A four-state model of the dipole moment μ_z of PbH₂, bounded by hand

PbH₂ lies in the yz plane, with z pointing from Pb along the bisector of its two equal bonds. It has Pb–H = 1.87 Å and ∠HPbH = 90°. Take the Coulomb Hamiltonian Ĥ of 6 electrons (18 more are frozen) in 9 orbitals: 5a₁² 3b₂² 6a₁² of Hartree–Fock (RHF) in def2-TZVP (whose core potential replaces a further 60 electrons, not counted in the labels), and the span of their 6 most occupied MP2 natural virtuals. A is the dipole moment μ_z, Σqz over all charges q, about the centre of nuclear charge (in D).

Keep only the RHF determinant Φ and the normalized parts 3b₂ 6a₁ → 4b₂ 7a₁ of ĤΦ, 6a₁ → 7a₁ of AΦ and 6a₁² → 3b₁² of ĤΦ. In that order, rounding defines a finite model. With rows separated by semicolons, the energy above Φ's, in 0.01 Eh, is
H = [0, 9, 0, 4; 9, 90, −4, 0; 0, −4, 47, 1; 4, 0, 1, 46],
and A = −1.642 + 0.1B, with
B = [0, 0, 47, 0; 0, 0, 25, 0; 47, 25, −29, 0; 0, 0, 0, 42].
Enclose ⟨B⟩ in the lowest eigenvector ψ of H, whose eigenvalue is E₀. Bounds are rounded outwards.

The bounds on s² and 2sΔ, and the second proof's energy U, are rounded up before they are used. Widths and the percentage come from the printed numbers.

Without its first row and column, H has Gershgorin discs that start at 90 − 4 = 86, 47 − 4 − 1 = 42 and 46 − 1 = 45. By interlacing, its second eigenvalue is at least β = 42. The discs of B give −101 ≤ B ≤ 47. A trial vector with mean energy U and variance σ² is within an angle of ψ whose sine s obeys s² ≤ σ²/(σ² + (β − U)²). If B has mean b and variance Δ² in it, splitting ψ along and across it gives b − 2sΔ − s²(b + 101) ≤ ⟨B⟩ ≤ b + 2sΔ + s²(47 − b).

Φ itself has U = b = 0, σ² = 9² + 4² = 97 and Δ² = 47² = 2209. So s² ≤ 97/(97 + 42²) ≈ 0.0522, 2sΔ ≤ 21.5, and ⟨B⟩ lies in [−27, 24].

First-order perturbation theory gives (1, −9/90, 0/47, −4/46), and 20 times that rounds to v = (20, −2, 0, −2). Then v·v = 408, Hv = (−26, 0, 6, −12) and Bv = (0, 0, 890, −84), so U = −496/408 ≈ −1.215686, σ² = 856/408 − U² ≈ 0.62015, b = 168/408 ≈ 0.412 and Δ² = 799156/408 − b² ≈ 1959. So s² ≤ 0.62015/(0.62015 + 43.216²) ≈ 0.000332, 2sΔ ≤ 1.62, and ⟨B⟩ lies in [−1.3, 2.1].

Correcting each entry but the first by its residual over H_ii − U gives (20, −2 + 2.4/91.2, −6/48.2, −2 + 14.4/47.2), and 5 times that rounds to v = (100, −10, −1, −8). Then v·v = 10165, Hv = (−122, 4, −15, 31) and Bv = (−47, −25, 4479, −336), so U = −12473/10165 ≈ −1.2270536, σ² = 16086/10165 − U² ≈ 0.076828, b = −6241/10165 ≈ −0.614 and Δ² = 20177171/10165 − b² ≈ 1985. So s² ≤ 0.076828/(0.076828 + 43.227²) ≈ 4.12×10⁻⁵, 2sΔ ≤ 0.572, and ⟨B⟩ lies in [−1.2, 0.0].

A second proof needs no gap. If H + λB − L is positive, its mean in ψ gives λ⟨B⟩ ≥ L − E₀ ≥ L − U, with U = −1.227 from the last v. Each L is just under the lowest eigenvalue of H + λB, found numerically, at the best of 12 round λ of each sign. For λ = 0.005 and L = −1.2311 that matrix is [1.2311, 9, 0.235, 4; 9, 91.2311, −3.875, 0; 0.235, −3.875, 48.0861, 1; 4, 0, 1, 47.4411]. Eliminating from the last row up, exactly but shown rounded, leaves [0.89384, 9, 0.15068; 9, 91.2311, −3.875; 0.15068, −3.875, 48.06502], then [0.89337, 9.01215; 9.01215, 90.9187], and finally 0.89337 − 9.01215²/90.9187 ≈ 5×10⁻⁵. All pivots are positive, so ⟨B⟩ ≥ (−1.2311 + 1.227)/0.005 = −0.82.

For λ = −0.005 and L = −1.2284 that matrix is [1.2284, 9, −0.235, 4; 9, 91.2284, −4.125, 0; −0.235, −4.125, 48.3734, 1; 4, 0, 1, 47.0184]. Eliminating from the last row up, exactly but shown rounded, leaves [0.88811, 9, −0.32007; 9, 91.2284, −4.125; −0.32007, −4.125, 48.35213], then [0.88599, 8.97269; 8.97269, 90.87649], and finally 0.88599 − 8.97269²/90.87649 ≈ 7×10⁻⁵. All pivots are positive, so ⟨B⟩ ≤ (−1.2284 + 1.227)/(−0.005) = 0.28.

The two intervals are about equally wide. Together they put ⟨B⟩ in [−0.82, 0], and this model's ⟨A⟩ in [−1.724, −1.642] D. Diagonalization (uncertified) gives E₀ = −1.2287, a second eigenvalue of 45.4 against β = 42, and ⟨B⟩ = −0.271, of whose size the width is 303%. With all ¹A₁ states of these orbitals, ⟨A⟩ would be −1.63; the bounds cover neither the truncation nor the rounding.